Freezing one spin at a time: a lower bound for a 16-site piece of the square lattice in the Hubbard model

The sites, with one orbital each, lie on a square grid:

 1   2       3   4
 5   6   7   8   9
10  11  12  13
    14
    15  16

The 20 nearest-neighbour bonds are 1–2, 3–4, 5–6–7–8–9, 10–11–12–13, 14–15–16, 1–5, 2–6, 3–8, 4–9, 5–10, 6–11, 7–12, 8–13 and 11–14. The Hamiltonian is H = −t Σ hᵢⱼ + U Σ nᵢ↑nᵢ↓, where hᵢⱼ = Σσ (c†ᵢσ cⱼσ + h.c.) hops along a bond. Here t = 1 and U = 4, so energies are in units of t.

We bound E₀, the lowest energy of this finite lattice model with 14 electrons, from below using only 16×16 matrices.

Bounds are rounded outwards (lower ones down, upper ones up), unless marked “about”. Gaps and percentages come from the printed numbers.

The one-electron levels are ±2.909, ±2.278, ±1.689, ±1.427, ±1, ±0.585, ±0.339 and 0 (twice), so 14 free electrons close a shell below a gap of 0.339. Minimizing the one-body part and the interaction separately gives about −20.45. From above, the best determinant found, with Sᶻ = 1, gives −10.336 and a matrix-product state of bond dimension 200 gives E₀ ≤ −12.092, a correlation energy of 1.756.

Every multiplet has a state with seven electrons of each spin. Write H = H↑ + H↓, where H↑ has the up spins' one-body terms and half of the interaction. The down electrons don't move in H↑ (a Falicov–Kimball model), so its minimum is found by freezing them on seven sites, raising those by 2, and filling the lowest seven levels. H↓ has the same minimum. There are 11,440 patterns, in 8,437 symmetry classes, and all were bounded in interval arithmetic in 0.4 s. These are the lowest eight and the highest two. A bond is cut if just one of its ends holds a frozen electron.

frozen on | equivalent patterns | bonds cut | moving electrons there | energy ≥
{2, 3, 7, 9, 13, 14, 16} | 1 | 14 | 0.94 | −6.9810
{2, 3, 5, 9, 13, 14, 16} | 1 | 14 | 0.95 | −6.9535
{3, 7, 9, 10, 13, 14, 16} | 1 | 14 | 0.94 | −6.9395
{3, 5, 7, 9, 13, 14, 16} | 1 | 15 | 0.96 | −6.9291
{1, 3, 9, 10, 12, 14, 16} | 1 | 14 | 0.97 | −6.9228
{2, 3, 5, 7, 9, 14, 16} | 1 | 15 | 0.98 | −6.9212
{2, 3, 5, 7, 9, 13, 16} | 1 | 15 | 0.96 | −6.9047
{1, 3, 6, 9, 12, 14, 16} | 1 | 16 | 1.04 | −6.8671
{3, 6, 7, 8, 14, 15, 16} | 2 | 8 | 1.45 | −5.6166
{6, 7, 8, 11, 14, 15, 16} | 1 | 8 | 1.66 | −5.5629

With {2, 3, 7, 9, 13, 14, 16} frozen, the filled levels are −2.580, −1.631, −1.230, −0.743, −0.531, −0.220 and −0.046, and the next is 0.599. Before rounding, the filled levels add up to the table's first energy, so E₀ ≥ 2×(−6.9810) = −13.9620. That closes 78% of the distance from −20.45 to the upper bound and leaves 106% of the correlation energy.

Nothing yet makes the frozen and the moving electrons share one density, as the two spins do at Sᶻ = 0 in any multiplet. Adding Σ wᵢ(nᵢ↑ − nᵢ↓) to H↑ and subtracting it from H↓ leaves H unchanged, and keeps the halves mirror images. A moving electron now pays wᵢ and a frozen one −wᵢ. The table gives mean densities per spin and site for the pattern above, each rounded on its own, and tuned values of w, with w₁ = 0.

equivalent sites | frozen | moving | trial state | w
1 | 0 | 0.69 | 0.42 | 0
2 | 1 | 0.13 | 0.44 | −0.02
3, 9 | 1 | 0.13 | 0.48 | −0.06
4 | 0 | 0.81 | 0.46 | −0.01
5 | 0 | 0.45 | 0.46 | 0.02
6 | 0 | 0.76 | 0.40 | 0.03
7 | 1 | 0.16 | 0.40 | −0.01
8 | 0 | 0.73 | 0.42 | 0.05
10 | 0 | 0.66 | 0.46 | 0
11 | 0 | 0.49 | 0.42 | 0.1
12 | 0 | 0.69 | 0.39 | 0.02
13 | 1 | 0.14 | 0.41 | −0.01
14 | 1 | 0.14 | 0.43 | 0.01
15 | 0 | 0.77 | 0.47 | 0.07
16 | 1 | 0.10 | 0.47 | −0.05

lowest patterns now | bonds cut | filled levels' sum ≥ | Σw over the pattern | energy ≥
{1, 4, 6, 8, 12, 13, 14} | 15 | −6.5827 | 0.09 | −6.6727
{2, 4, 5, 8, 10, 14, 16} | 14 | −6.6719 | 0 | −6.6719
{1, 4, 6, 10, 12, 13, 14} | 15 | −6.6309 | 0.04 | −6.6709
{4, 5, 8, 11, 12, 15, 16} | 15 | −6.4699 | 0.2 | −6.6699
{2, 4, 5, 10, 12, 14, 16} | 13 | −6.6994 | −0.03 | −6.6694
{2, 4, 5, 8, 10, 13, 14} | 13 | −6.6283 | 0.04 | −6.6683

So E₀ ≥ 2×(−6.6727) = −13.3454, and the gap shrinks by 33%, to 71% of the correlation energy. For other U and electron numbers N the same steps give:

U | N | a lowest pattern at w = 0 | bonds cut | E₀ ≥ | with tuned w | E₀ ≤ (determinant)
−4 | 14 | {1, 4, 6, 8, 10, 12, 15} | 19 | −39.469 | −39.157 | −36.292
0.5 | 14 | {3, 4, 8, 9, 12, 14, 16} | 8 | −19.251 | −18.997 | −18.868
2 | 14 | {2, 3, 7, 9, 13, 14, 16} | 14 | −16.346 | −15.885 | −14.340
8 | 14 | {3, 7, 9, 10, 13, 15, 16} | 12 | −11.413 | −10.745 | −6.891
16 | 14 | {3, 4, 9, 10, 14, 15, 16} | 5 | −9.864 | −9.162 | −5.559
4 | 8 | {2, 10, 13, 16} | 7 | −15.186 | −14.566 | −12.633
4 | 10 | {1, 3, 4, 13, 16} | 7 | −15.835 | −15.180 | −12.736
4 | 12 | {1, 2, 3, 9, 13, 16} | 9 | −15.263 | −14.612 | −11.715
4 | 16 | {2, 3, 5, 7, 9, 11, 13, 15} | 20 | −11.797 | −11.797 | −8.614
4 | 18 | {1, 4, 5, 6, 8, 10, 11, 12, 15} | 14 | −5.962 | −5.346 | −2.336
4 | 20 | {4, 5, 6, 7, 8, 10, 11, 12, 14, 15} | 9 | 0.737 | 1.388 | 4.285